Concavity in a coupling for the spin-1 XXZ model on a star with three arms

The bonds ⟨ij⟩ are 1–2, 1–3, 1–4. H = Σ J [SᵢˣSⱼˣ + SᵢʸSⱼʸ + Δ SᵢᶻSⱼᶻ], in the sector whose total Sᶻ is N below its maximum. Bound the lowest eigenvalue E(Δ) over the whole range given, and at its midpoint the ground-state mean O of dH/dΔ, which is Σ J SᵢᶻSⱼᶻ.
  (a) N = 4; J = 2; −1 ≤ Δ ≤ 3
  (b) N = 4; J = 2; −3/2 ≤ Δ ≤ 1/2

Bounds are rounded outwards (lower ones down, upper ones up). Percentages come from the rounded numbers as printed.

(a) Turn site 1 by π about z, which reverses the sign of the transverse terms (Marshall). Label each site by its number m of steps down from Sᶻ = 1, and write each coefficient as ψ times the root of the product of the binomial coefficients C(2, m). No off-diagonal element is positive, so by Perron–Frobenius some ground state is nonnegative and has every symmetry. Up to the site permutations (2 3 4) and (2 3), and flipping all spins, the amplitudes (with their weights) are ψ₁ on 2200 (6), ψ₂ on 2110 (24), ψ₃ on 1210 (24), ψ₄ on 1111 (16). The weight w counts the configurations that share an amplitude, times that product. H is symmetric for the squared norm Σ wψ², and ⟨H⟩ = Σ wψ(Hψ)/Σ wψ². On the amplitudes, H acts as
  (Hψ)₁ = −2Δψ₁ − 8ψ₃
  (Hψ)₂ = −2Δψ₂ − 4ψ₃ − 4ψ₄
  (Hψ)₃ = −2ψ₁ − 4ψ₂
  (Hψ)₄ = −6ψ₂

For any positive ψ, the lowest level is a weighted average of the entry-by-entry ratios Hψ/ψ, as the overlap of ψ with that nonnegative ground state shows. So the least ratio is a lower bound (Barta). Barta's bound at the two ends:
  at Δ = −1, ψ = (1, 1, 1, 1) gives Hψ = (−6, −6, −6, −6) and E ≥ −6
  at Δ = 3, ψ = (51, 51, 29, 29) gives Hψ = (−538, −538, −306, −306) and E ≥ −306/29 ≥ −10.56
A minimum of linear functions is concave, so in between E lies above the chord through these bounds: E ≥ −7.14 − 1.14Δ.

The trial state (4, 4, 3, 3) gives
  E ≤ [−576 − 2304 − 1728 − 1152 + (−192 − 768)Δ]/(96 + 384 + 216 + 144) = (−5760 − 960Δ)/840,
so −8.280 ≤ E(1) ≤ −8. The midpoint's ground state is a trial state at both ends, so E(midpoint ± s) ≤ E(midpoint) ± sO. Thus (−10.56 + 8)/2 ≤ O ≤ (−8 + 6)/2, or −1.280 ≤ O ≤ −1.000. Numerically (uncertified) E(1) ≈ −8.000 and O ≈ −1.143, so the range is 24% of |O|.

(b) Now
  (Hψ)₁ = −2Δψ₁ − 8ψ₃
  (Hψ)₂ = −2Δψ₂ − 4ψ₃ − 4ψ₄
  (Hψ)₃ = −2ψ₁ − 4ψ₂
  (Hψ)₄ = −6ψ₂

Barta's bound at the two ends:
  at Δ = −3/2, ψ = (41, 41, 44, 44) gives Hψ = (−229, −229, −246, −246) and E ≥ −123/22 ≥ −5.60
  at Δ = 1/2, ψ = (36, 36, 29, 29) gives Hψ = (−268, −268, −216, −216) and E ≥ −216/29 ≥ −7.45
The chord gives E ≥ −6.9875 − 0.925Δ.

The trial state (14, 14, 13, 13) gives
  E ≤ [−8736 − 34944 − 26208 − 17472 + (−2352 − 9408)Δ]/(1176 + 4704 + 4056 + 2704) = (−87360 − 11760Δ)/12640,
so −6.525 ≤ E(−1/2) ≤ −6.44. The ends then give (−7.45 + 6.44) ≤ O ≤ (−6.44 + 5.6), or −1.010 ≤ O ≤ −0.840. Numerically E(−1/2) ≈ −6.446 and O ≈ −0.928, so the range is 18% of |O|.